3-state Potts model on the fcc lattice, with J₁, J₂ and J₄

The infinite fcc lattice consists of the integer points (x, y, z) with x + y + z even, with metric R² = x² + y² + z². Each site has one of 3 colours s, and H = Σ J δ(sᵢ, sⱼ), counting each pair once, with couplings labelled by symmetry class.

class | R² | example | pairs per site
1 | 2 | (0,0,0) to (1,1,0) | 6
2 | 4 | (0,0,0) to (2,0,0) | 3
4 | 8 | (0,0,0) to (2,2,0) | 6

Bound the ground-state energy per site, E₀, for (J₁, J₂, J₄) = (2, −1, 1), (20, 19, 2), (−4, 3, 1), (4, −3, 1), (20, 4, −1) and (1, 1, 1).

With spatial averages P = ⟨δ(sᵢ, sⱼ)⟩, the energy per site is E = 6J₁P₁ + 3J₂P₂ + 6J₄P₄. An inequality that holds in every state of a small cluster can be averaged over all the cluster's symmetry images. That makes it a linear constraint on these moments in any configuration, periodic or not. Below, a, b, c, … are the values on a cluster's sites, in order, and brackets give the classes of their pairs. Each step adds a constraint that the last optimum violates, and minimizes E again. The steps were picked from a wider search, with the final certificate known.

For (2, −1, 1), E = 12P₁ − 3P₂ + 6P₄. Term by term, E ≥ −3 at the moments (P₁, P₂, P₄) = (0, 1, 0).
On the right triangle a (0,0,0), b (2,0,0), c (0,2,0) [ab, ac in class 2; bc in 4], weights −1, 1, 1 give ⟨Σ N²⟩ = 3 − 4P₂ + 2P₄ ≥ 1, or L₁ = 1 − 2P₂ + P₄ ≥ 0. Here N is the total weight of the sites of one colour, and 3 integers with a given sum have the least Σ N² when as equal as possible. It was −1 at the last optimum; now linear programming gives E ≥ −3/2 at (0, 1/2, 0).
On the regular tetrahedron a (0,0,0), b (1,1,0), c (1,0,1), d (0,1,1) [all pairs in class 1], unit weights give ⟨Σ N²⟩ = 4 + 12P₁ ≥ 4+1+1, or L₂ = −1 + 6P₁ ≥ 0. It was −1; now E ≥ 1/2 at (1/6, 1/2, 0).
On the regular tetrahedron a (0,0,0), b (2,2,0), c (2,0,2), d (0,2,2) [all pairs in class 4], unit weights give ⟨Σ N²⟩ = 4 + 12P₄ ≥ 4+1+1, or L₃ = −1 + 6P₄ ≥ 0. It was −1; now E ≥ 5/4 at (1/6, 7/12, 1/6).
On the tetrahedron a (0,0,0), b (2,0,0), c (0,2,0), d (0,0,2) [ab, ac, ad in 2; bc, bd, cd in 4], weights −1, 1, 1, 1 give ⟨Σ N²⟩ = 4 − 6P₂ + 6P₄ ≥ 1+1, or L₄ = 1 − 3P₂ + 3P₄ ≥ 0. It was −1/4; now E ≥ 3/2 at (1/6, 1/2, 1/6).
The certificate is E − 3/2 = 2L₂ + (1/2)L₃ + L₄, in which no term is negative. From above, a search of periodic cells suggests colour 1 where 3x − z ≡ 0, 2, 5, 7 mod 12; colour 2 for 1, 3, 8, 10; otherwise colour 3 (12-site cell). Per cell 12 of 72, 18 of 36 and 12 of 72 pairs are alike, which matches the optimum, so E₀ = 3/2.
Relative to the ordering energy (a uniformly random configuration’s energy minus this one’s), 5 − 3/2 = 7/2, the gap went 129%, 86%, 29%, 7.1%, 0, and dropping one constraint reopens it to 57% (L₂), 14% (L₃) or 7.1% (L₄). For general couplings the multipliers are J₁ on L₂, (J₂ + 2J₄)/2 on L₃ and −J₂ on L₄. Varying J₂ alone, the proof holds for −2 ≤ J₂ ≤ 0. Below −2 the structure is beaten by colour 1 where 2x + z ≡ 0 mod 4; colour 2 for 3; otherwise colour 3 (4-site cell), with moments (1/6, 2/3, 1/3). Above 0 it is beaten by colour 1 where x − z ≡ 0 mod 3; colour 2 for 1; otherwise colour 3 (3-site cell), with moments (1/6, 1/3, 1/6).

For (20, 19, 2), E = 120P₁ + 57P₂ + 12P₄. With L₁ to L₄, E ≥ 22 at (1/6, 0, 1/6).
On the square a (1,−1,0), b (0,0,0), c (2,0,0), d (1,1,0) [ab, ac, bd, cd in 1; ad, bc in 2], unit weights give ⟨Σ N²⟩ = 4 + 8P₁ + 4P₂ ≥ 4+1+1, or L₅ = −1 + 4P₁ + 2P₂ ≥ 0. It was −1/3; now E ≥ 63/2 at (1/6, 1/6, 1/6).
On a (1,−1,0), b (0,0,0), c (2,0,0), d (1,1,0), e (1,0,1) [ab, ac, ae, bd, be, cd, ce, de in 1; ad, bc in 2], unit weights give ⟨Σ N²⟩ = 5 + 16P₁ + 4P₂ ≥ 4+4+1, or L₆ = −1 + 4P₁ + P₂ ≥ 0. It was −1/6; now E ≥ 32 at (1/4, 0, 1/6).
On the square a (0,0,0), b (2,0,0), c (0,2,0), d (2,2,0) [ab, ac, bd, cd in 2; ad, bc in 4], unit weights give ⟨Σ N²⟩ = 4 + 8P₂ + 4P₄ ≥ 4+1+1, or L₇ = −1 + 4P₂ + 2P₄ ≥ 0. It was −2/3; now E ≥ 36 at (1/4, 0, 1/2).
The certificate is E − 36 = 30L₆ + 6L₇ + 3P₂. Take colour 1 where 4x + 3y − 2z ≡ 0, 1, 3, 10 mod 12; colour 2 for 6, 8, 9, 11; otherwise colour 3 (12-site cell). Per cell 18 of 72, 0 of 36 and 36 of 72 pairs are alike, which matches the optimum, so E₀ = 36.
Relative to the ordering energy, 63 − 36 = 27, the gap went 52%, 17%, 15%, 0, and dropping one constraint reopens it to 17% (L₆) or 15% (L₇). As P₄ = 1/2 + (1/2)L₇ − 2P₂, any configuration within ε of E₀ has 1/2 − (2/3)ε ≤ P₄ ≤ 1/2 + (1/12)ε.

For (−4, 3, 1), E = −24P₁ + 9P₂ + 6P₄. With L₁ to L₇, E ≥ −43/2 at (1, 1/6, 1/6).
On (0,0,0), (2,0,0), (1,1,0) [ac, bc in 1; ab in 2], weights 1, 1, −1 give ⟨Σ N²⟩ = 3 − 4P₁ + 2P₂ ≥ 1, or L₈ = 1 − 2P₁ + P₂ ≥ 0. It was −5/6; now E ≥ −25/2 at (3/4, 1/2, 1/6).
On (0,0,0), (1,1,0), (2,2,0) [ab, bc in 1; ac in 4], weights 1, −1, 1 give ⟨Σ N²⟩ = 3 − 4P₁ + 2P₄ ≥ 1, or L₉ = 1 − 2P₁ + P₄ ≥ 0. It was −1/3; now E ≥ −23/2 at (7/12, 1/6, 1/6).
On a (0,0,0), b (2,0,0), c (1,1,0), d (0,2,0) [ac, bc, cd in 1; ab, ad in 2; bd in 4], weights 1, 1, −1, 1 give ⟨Σ N²⟩ = 4 − 6P₁ + 4P₂ + 2P₄ ≥ 1+1, or L₁₀ = 1 − 3P₁ + 2P₂ + P₄ ≥ 0. It was −1/4; now E ≥ −11 at (2/3, 1/3, 1/3).
On the centred square a (0,0,0), b (2,0,0), c (1,1,0), d (0,2,0), e (2,2,0) [ac, bc, cd, ce in 1; ab, ad, be, de in 2; ae, bd in 4], weights 1, 1, −2, 1, 1 give ⟨Σ N²⟩ = 8 − 16P₁ + 8P₂ + 4P₄ ≥ 1+1, or L₁₁ = 3 − 8P₁ + 4P₂ + 2P₄ ≥ 0. It was −1/3; now E ≥ −21/2 at (3/4, 1/2, 1/2).
The certificate is E + 21/2 = 3L₈ + 3L₉ + (3/2)L₁₁. Take colour 1 where x + y − z ≡ 0, 2 mod 8; otherwise colour 2 (4-site cell). Per cell 18 of 24, 6 of 12 and 12 of 24 pairs are alike, which matches the optimum, so E₀ = −21/2.
Relative to the ordering energy, −3 + 21/2 = 15/2, the gap went 147%, 27%, 13%, 6.7%, 0, and dropping one constraint reopens it to 10% (L₈), 10% (L₉) or 6.7% (L₁₁). The simpler choice of colour 1 everywhere has moments (1, 1, 1), so the certificate's nonzero term is L₁₁ = 1, and it lies (3/2)·1 = 3/2 above the lower bound.

For (4, −3, 1), E = 24P₁ − 9P₂ + 6P₄. With L₁ to L₁₁, E ≥ 0 at (1/6, 2/3, 1/3).
The certificate is E = 3L₁ + 4L₂ + L₄. Take colour 1 where 2x + z ≡ 0 mod 4; colour 2 for 3; otherwise colour 3 (4-site cell). Per cell 4 of 24, 8 of 12 and 8 of 24 pairs are alike, which matches the optimum, so E₀ = 0.
Relative to the ordering energy, 7, dropping one constraint reopens the gap to 14% (L₁), 43% (L₂) or 3.6% (L₄). For general couplings the multipliers are −3J₂ − 6J₄ on L₁, J₁ on L₂ and J₂ + 4J₄ on L₄. Varying J₂ alone, the proof holds for −4 ≤ J₂ ≤ −2. Below −4 the structure is beaten by colour 1 at (0,0,0); colour 2 at (0,1,1); otherwise colour 3, with periods (2,0,0), (0,2,0), (0,0,2) (4-site cell), with moments (1/6, 1, 1). Above −2 it is beaten by colour 1 where 3x − z ≡ 0, 2, 5, 7 mod 12; colour 2 for 1, 3, 8, 10; otherwise colour 3 (12-site cell), with moments (1/6, 1/2, 1/6).

For (20, 4, −1), E = 120P₁ + 12P₂ − 6P₄. With L₁ to L₁₁, E ≥ 18 at (1/6, 1/3, 1).
On a (0,0,0), b (2,0,0), c (1,1,0), d (0,−1,1), e (1,0,1), f (2,1,1) [ac, ad, ae, bc, be, bf, ce, cf, de, ef in 1; ab in 2; af, bd, cd in a further class 3, with R² = 6; df in 4], weights 1, 1, 1, −1, 1, 2 give ⟨Σ N²⟩ = 9 + 18P₁ + 2P₂ − 4P₄ ≥ 4+4+1, or L₁₂ = 9P₁ + P₂ − 2P₄ ≥ 0. It was −1/6; now E ≥ 37/2 at (1/6, 1/3, 11/12).
On a (1,0,−1), b (0,0,0), c (2,0,0), d (1,1,0), e (0,2,0), f (1,0,1), g (0,1,1) [ab, ac, ad, bd, bf, bg, cd, cf, de, df, dg, eg, fg in 1; af, bc, be in 2; ae, ag, cg, ef in 3; ce in 4], weights 1, 1, 1, 1, −1, 1, 1 give ⟨Σ N²⟩ = 7 + 18P₁ + 2P₂ − 2P₄ ≥ 4+4+1, or L₁₃ = −1 + 9P₁ + P₂ − P₄ ≥ 0. It was −1/12; now E ≥ 19 at (1/6, 1/3, 5/6).
On a (2,1,−1), b (0,0,0), c (2,2,0), d (1,0,1), e (0,1,1) [ac, bd, be, de in 1; ab, ad, cd, ce in 3; ae, bc in 4], weights −1, 1, −1, 1, 1 give ⟨Σ N²⟩ = 5 + 8P₁ − 4P₄ − 8P₃ ≥ 1, or 1 + 2P₁ − P₄ − 2P₃ ≥ 0. On a (1,0,−1), b (1,−1,0), c (0,0,0), d (2,0,0), e (1,1,0), f (1,0,1), g (0,1,1) [ab, ac, ad, ae, bc, bd, bf, ce, cf, cg, de, df, ef, eg, fg in 1; af, be, cd in 2; ag, bg, dg in 3], unit weights give ⟨Σ N²⟩ = 7 + 30P₁ + 6P₂ + 6P₃ ≥ 9+4+4, or −5 + 15P₁ + 3P₂ + 3P₃ ≥ 0. Adding these two with weights 3 and 2 cancels P₃ and leaves L₁₄ = −7 + 36P₁ + 6P₂ − 3P₄ ≥ 0. It was −3/2; now E ≥ 22 at (1/6, 1/3, 1/3).
The certificate is E − 22 = 8L₂ + 2L₁₄. Take colour 1 where 4x + 3y − 2z ≡ 0, 1, 4, 9 mod 12; colour 2 for 2, 5, 8, 11; otherwise colour 3 (12-site cell). Per cell 12 of 72, 12 of 36 and 16 of 72 pairs are alike, and the moments are (1/6, 1/3, 2/9), so 22 ≤ E₀ ≤ 68/3. The gap, 2·(1/3) = 2/3, comes from L₁₄ = 1/3. The search did not close it.
Relative to the ordering energy, 42 − 68/3 = 58/3, the gap went 24%, 22%, 19%, 3.4%, and dropping one constraint widens it to 17% (L₂) or 19% (L₁₄). The simpler choice of colour 1 where x − z ≡ 0 mod 3; colour 2 for 1; otherwise colour 3 (3-site cell) has moments (1/6, 1/3, 1/6), so the certificate's nonzero term is L₁₄ = 1/2, and it lies 2·(1/2) = 1 above the lower bound.

For (1, 1, 1), E = 6P₁ + 3P₂ + 6P₄. With L₁ to L₁₄, E ≥ 11/4 at (5/24, 1/6, 1/6).
On the sites of L₁₁, unit weights give ⟨Σ N²⟩ = 5 + 8P₁ + 8P₂ + 4P₄ ≥ 4+4+1, or L₁₅ = −1 + 2P₁ + 2P₂ + P₄ ≥ 0. It was −1/12; now E ≥ 17/6 at (7/36, 2/9, 1/6).
On a (0,0,0), b (2,0,0), c (1,1,0), d (0,2,0), e (2,2,0), f (1,1,2) [ac, bc, cd, ce in 1; ab, ad, be, cf, de in 2; af, bf, df, ef in 3; ae, bd in 4], weights 1, 1, 1, 1, 1, −1 give ⟨Σ N²⟩ = 6 + 8P₁ + 6P₂ + 4P₄ − 8P₃ ≥ 4+1+1, or 4P₁ + 3P₂ + 2P₄ − 4P₃ ≥ 0. On a (0,0,0), b (2,0,0), c (1,1,0), d (0,2,0), e (1,0,1), f (0,1,1), g (0,0,2) [ac, ae, af, bc, be, cd, ce, cf, df, ef, eg, fg in 1; ab, ad, ag in 2; bf, cg, de in 3; bd, bg, dg in 4], unit weights give ⟨Σ N²⟩ = 7 + 24P₁ + 6P₂ + 6P₄ + 6P₃ ≥ 9+4+4, or −5 + 12P₁ + 3P₂ + 3P₄ + 3P₃ ≥ 0. Adding these two with weights 3 and 4 cancels P₃ and leaves L₁₆ = −20 + 60P₁ + 21P₂ + 18P₄ ≥ 0. It was −2/3; now E ≥ 75/26 at (11/52, 8/39, 1/6).
The certificate is E − 75/26 = (17/26)L₃ + (9/13)L₁₅ + (1/13)L₁₆. Take colour 1 where x − z ≡ 0 mod 3; colour 2 for 1; otherwise colour 3 (3-site cell). Per cell 3 of 18, 3 of 9 and 3 of 18 pairs are alike, and the moments are (1/6, 1/3, 1/6), so 75/26 ≤ E₀ ≤ 3. The gap, (9/13)·(1/6) = 3/26, comes from L₁₅ = 1/6. The search did not close it.
Relative to the ordering energy, 5 − 3 = 2, the gap went 13%, 8.3%, 5.8%, and dropping one constraint widens it to 38% (L₃), 7.5% (L₁₅) or 8.3% (L₁₆). The simpler choice of colour 1 everywhere has moments (1, 1, 1), so the certificate's nonzero terms are L₃ = 5, L₁₅ = 4 and L₁₆ = 79, and it lies (17/26)·5 + (9/13)·4 + (1/13)·79 = 315/26 above the lower bound.

The searches whose results were kept took 1 s.